Anisotropic chiral two-photon Rabi model with a Stark term: bounds on ⟨a†a⟩

A doublet (σz = ±1, σ₊ = σ₋† = |↑⟩⟨↓|) couples to untruncated oscillators a and b. In units of a's quantum,
H = a†a + 0.75b†b + 1.5σz + 0.25σz a†a + 0.4(a²σ₊ + a†²σ₋) + 0.6(b†²σ₊ + b²σ₋).
Enclose ⟨a†a⟩ in the lowest of the states that H connects to |0,0,↓⟩ (no quanta in a, none in b).

Bounds are rounded outwards (lower ones down, upper ones up), and pivots are rounded down. Widths come from the printed numbers.

a²σ₊ annihilates |0,0,↓⟩, and b†²σ₊ and a†²σ₋ alternately generate |0,0,↓⟩, |0,2,↑⟩, |2,2,↓⟩, |2,4,↑⟩, |4,4,↓⟩, …. In this chain d(n) = ⟨n|H|n⟩ and β(n) = ⟨n−1|H|n⟩², counting sites from 0.
|2j,2j,↓⟩: d(2j) = 2j + 0.75(2j) − 1.5 − 0.25(2j) = 3j − 1.5, β(2j) = 0.16(2j)(2j−1).
|2j,2j+2,↑⟩: d(2j+1) = 2j + 0.75(2j+2) + 1.5 + 0.25(2j) = 4j + 3, β(2j+1) = 0.36(2j+2)(2j+1).
Thus d = −1.5, 3, 1.5, 7, 4.5, 11, 7.5, 15, … and β = 0, 0.72, 0.32, 4.32, 1.92, 10.8, 4.8, 20.16, ….

The lowest state is a trial state for H + εa†a, whose lowest level therefore obeys E(ε) ≤ E(0) + ε⟨a†a⟩. So E(0) is needed from above, and E(±ε) from below. The state ψ = (100, −19, 4, −1) has Σψ² = 10378 and Σdψ² = −15000 + 1083 + 24 + 7 = −13886, and the links subtract 2(1900√0.72 + 76√0.32 + 4√4.32) ≥ 3327, so ⟨H⟩ ≤ (−13886 − 3327)/10378 ≤ −1.6586. Its own value of a†a, (32 + 2)/10378 ≈ 0.00328, is no bound.

For ε = 0.05, d(2j) = 3.1j − 1.5 and d(2j+1) = 4.1j + 3. For any weight q > 0, a link can lower the energy by at most qψ(n)² + (β/q)ψ(n−1)², by a completed square. So H ≥ diag R, with R(n) = d(n) − q(n) − β(n+1)/q(n+1) and q(0) = 0. The weights q(2j) = 2j and q(2j+1) = 1.6(2j+2) give
R(2j) = 3.1j − 1.5 − 2j − 0.225(2j+1) = 0.65j − 1.725,
R(2j+1) = 4.1j + 3 − 1.6(2j+2) − 0.16(2j+1) = 0.58j − 0.36.
Beyond site 3, R(n) ≥ R(4) = −0.425 ≥ x = −1.6587, so there the pivots of H − x, eliminated inwards by p(n) = d(n) − x − β(n+1)/p(n+1), are at least q(n). From q(4) = 4, rounding down:
p(3): 8.7587 − 1.92/4 → 8.2787
p(2): 3.2587 − 4.32/8.2787 → 2.7368
p(1): 4.6587 − 0.32/2.7368 → 4.5417
p(0): 0.1587 − 0.72/4.5417 → 0.0001
All are positive, so E(0.05) ≥ −1.6587.

For ε = −0.05, d(2j) = 2.9j − 1.5 and d(2j+1) = 3.9j + 3. The same q gives R(2j) = 0.45j − 1.725 and R(2j+1) = 0.38j − 0.36. Beyond site 3, R(n) ≥ R(4) = −0.825 ≥ x = −1.659, and from q(4) = 4:
p(3): 8.559 − 1.92/4 → 8.079
p(2): 3.059 − 4.32/8.079 → 2.5242
p(1): 4.659 − 0.32/2.5242 → 4.5322
p(0): 0.159 − 0.72/4.5322 → 0.0001
So E(−0.05) ≥ −1.659.

Hence ⟨a†a⟩ ≥ (−1.6587 + 1.6586)/0.05 = −0.002 (which is trivial) and ⟨a†a⟩ ≤ (−1.6586 + 1.659)/0.05 = 0.008. With more digits in the energies, and ⟨a†a⟩ ≈ 0.00333 as the scale:
last site kept | ε | lower | upper | width/⟨a†a⟩
1 | ±0.1 | −0.06 | 0.06 | 36
1 | ±0.01 | −0.54 | 0.54 | 324
1 | ±0.001 | −5.4 | 5.4 | 3243
3 | ±0.1 | 0.0026 | 0.0041 | 0.45
3 | ±0.01 | −0.0013 | 0.0079 | 2.8
3 | ±0.001 | −0.042 | 0.049 | 27
8 | ±0.1 | 0.00306 | 0.00364 | 0.17
8 | ±0.01 | 0.003298 | 0.003356 | 0.017
8 | ±0.001 | 0.0033237 | 0.0033304 | 0.0020

The curvature −E″(0) ≈ 0.0057 adds about 0.0057|ε| to the width at small ε, while errors in the energies are divided by |ε|. From the row with last site 8 and ε = ±0.001, 0.0033237 ≤ ⟨a†a⟩ ≤ 0.0033304.